The order of the low levels of Li₃H⁸⁺ (centred triangle, R = 1 bohr)

Two electrons move in the continuum around fixed nuclei: Li(1), Li(2) and Li(3) form an equilateral triangle, at a distance R from H at its centre, where R = 1. In atomic units Ĥ = h₁ + h₂ + 1/r₁₂, with h = −∇²/2 − 1/r_H − 3/r_Li(1) − 3/r_Li(2) − 3/r_Li(3). Energies omit the nuclear repulsion, 3·3/1 + 3·9/1.7321 ≈ 24.588. The point group is D3h, with H at (0, 0, 0), Li(1) at (1.00, 0, 0), Li(2) at (−0.50, 0.87, 0) and Li(3) at (−0.50, −0.87, 0). Levels are numbered 1¹A₁′, 2¹A₁′, … in each sector. How much of their order can be proved?

Bounds are rounded outwards (lower ones down, upper ones up). Gaps come from the printed numbers.

The states of h below −3.78 are counted by the eigenvalues above 1 of its Birman–Schwinger kernel. Expanding that in 1540 Sturmians, with a bound on the rest, shows that eigenvalue number 13 is at most 0.965, so there are only 12: 3×a₁′ + 3×e′ + a₂″ + e″. Gaussian orbitals |i⟩ approximate those, and a₂′ + 2×a₁′ + a₂″ + 2×e′ + e″ more allow for correlation. Bounds on their residuals prove h ≥ Σ eᵢ|i⟩⟨i| − 3.78(1 − P), where P projects on all 22. These are the main ones used below, with their radius about the centre of charge, their mean inverse distance from each kind of centre (which shows where they sit) and their e:

orbital | √⟨r²⟩ | ⟨1/r_H⟩ | ⟨1/r_Li(1)⟩ | e
1a₁′ | 0.940 | 1.42 | 1.28 | −9.693
1e′ | 1.09 | 1.03 | 1.45 | −8.822
2a₁′ | 1.05 | 1.70 | 1.13 | −6.148
1a₂″ | 1.21 | 1.02 | 0.78 | −5.670
2e′ | 1.3 | 0.90 | 0.84 | −5.137
3a₁′ | 1.7 | 0.73 | 0.68 | −4.453

Without repulsion a configuration has its bare energy, the sum of its e. A state with an electron outside P is only known to lie above −9.693 − 3.78 = −13.473, a ceiling on every bound from these orbitals. Bazley's projection restores part of the repulsion: by Cauchy–Schwarz, 1/r₁₂ is at least the operator that is (Q r₁₂ Q)⁻¹ on a set Q of configurations and 0 elsewhere, so that replacement lowers every level. Here Q holds all 484 products, and the true Ĥ in the same space gives upper bounds (15 s). Each gap is relative to the level's distance below the one-electron ion at −9.692.

level | leading configuration (uncertified) | its bare energy | lower | upper | gap
1¹A₁′ | (1a₁′)² 94% | −9.693 − 9.693 = −19.386 | −18.457 | −18.422 | 0.40%
1³E′ | 1a₁′ 1e′ over 99% | −9.693 − 8.822 = −18.515 | −17.849 | −17.839 | 0.12%
1¹E′ | 1a₁′ 1e′ 72% | −9.693 − 8.822 = −18.515 | −17.512 | −17.472 | 0.51%
1³A₂′ | (1e′)² over 99% | −8.822 − 8.822 = −17.644 | −17.034 | −17.027 | 0.095%
2¹E′ | (1e′)² 70% | −8.822 − 8.822 = −17.644 | −16.515 | −16.347 | 2.5%
2¹A₁′ | (1e′)² 89% | −8.822 − 8.822 = −17.644 | −16.341 | −16.169 | 2.7%
1³A₁′ | 1a₁′ 2a₁′ 99% | −9.693 − 6.148 = −15.841 | −15.033 | −14.997 | 0.68%
3¹A₁′ | 1a₁′ 2a₁′ 92% | −9.693 − 6.148 = −15.841 | −14.760 | −14.616 | 2.9%
1³A₂″ | 1a₁′ 1a₂″ 99% | −9.693 − 5.670 = −15.363 | −14.643 | −14.620 | 0.47%
1¹A₂″ | 1a₁′ 1a₂″ 98% | −9.693 − 5.670 = −15.363 | −14.537 | −14.491 | 0.96%
2³E′ | 1e′ 2a₁′ 79% | −8.822 − 6.148 = −14.970 | −14.218 | −14.192 | 0.58%
3¹E′ | 1a₁′ 2e′ 61% | −9.693 − 5.137 = −14.830 | −14.154 | −14.112 | 0.95%
3³E′ | 1a₁′ 2e′ 79% | −9.693 − 5.137 = −14.830 | −14.112 | −14.077 | 0.80%
4¹E′ | 1e′ 2a₁′ 59% | −8.822 − 6.148 = −14.970 | −13.919 | −13.777 | 3.5%
1¹E″ | 1e′ 1a₂″ 89% | −8.822 − 5.670 = −14.492 | −13.798 | −13.780 | 0.44%
1³E″ | 1e′ 1a₂″ 96% | −8.822 − 5.670 = −14.492 | −13.797 | −13.779 | 0.44%
2³A₁′ | 1a₁′ 3a₁′ 88% | −9.693 − 4.453 = −14.146 | −13.581 | −13.559 | 0.57%
4¹A₁′ | 1a₁′ 3a₁′ 88% | −9.693 − 4.453 = −14.146 | −13.553 | −13.513 | 1.0%

The same calculation puts every other level at −13.473 or above, so exactly 5·1 + 5·2 + 4·3 + 4·6 = 51 states lie lower, counting each level's spin and spatial degeneracy. The proved order is 1¹A₁′ < 1³E′ < 1¹E′ < 1³A₂′ < 2¹E′ < 2¹A₁′ < 1³A₁′ < {3¹A₁′, 1³A₂″} < 1¹A₂″ < 2³E′ < {3¹E′, 3³E′} < {4¹E′, 1¹E″, 1³E″} < 2³A₁′ < 4¹A₁′, with overlapping enclosures in braces. Repulsion puts 3³E′ below 4¹E′, although 1a₁′ 2e′ starts 0.140 above 1e′ 2a₁′.

Separate Temple–Lehmann bounds with correlated Gaussians narrow 1¹A₁′ to [−18.425789, −18.425653], 1³E′ to [−17.840602, −17.840391] and 1¹E′ to [−17.477223, −17.476300].

Where one configuration makes up at least half of both a triplet and a singlet of the same symmetry, the best of these enclosures test Hund's rule. The means are those of the pure configuration in each spin:

configuration | levels | ⟨r₁₂⟩ | ⟨1/r₁₂⟩ | singlet − triplet | lower level
1a₁′ 1e′ | 1³E′, 1¹E′ | 1.61, 1.03 | 0.684, 1.41 | [0.363168, 0.364302] | triplet
1a₁′ 2a₁′ | 1³A₁′, 3¹A₁′ | 1.33, 1.23 | 0.861, 1.24 | [0.237, 0.417] | triplet
1a₁′ 1a₂″ | 1³A₂″, 1¹A₂″ | 1.51, 1.35 | 0.764, 0.930 | [0.083, 0.152] | triplet
1e′ 2a₁′ | 2³E′, 4¹E′ | 1.50, 1.27 | 0.811, 1.13 | [0.273, 0.441] | triplet
1a₁′ 2e′ | 3³E′, 3¹E′ | 1.55, 1.49 | 0.758, 0.899 | [−0.077, 0.000] | undecided
1e′ 1a₂″ | 1³E″, 1¹E″ | 1.54, 1.52 | 0.749, 0.808 | [−0.019, 0.017] | undecided
1a₁′ 3a₁′ | 2³A₁′, 4¹A₁′ | 1.85, 1.83 | 0.622, 0.693 | [0.006, 0.068] | triplet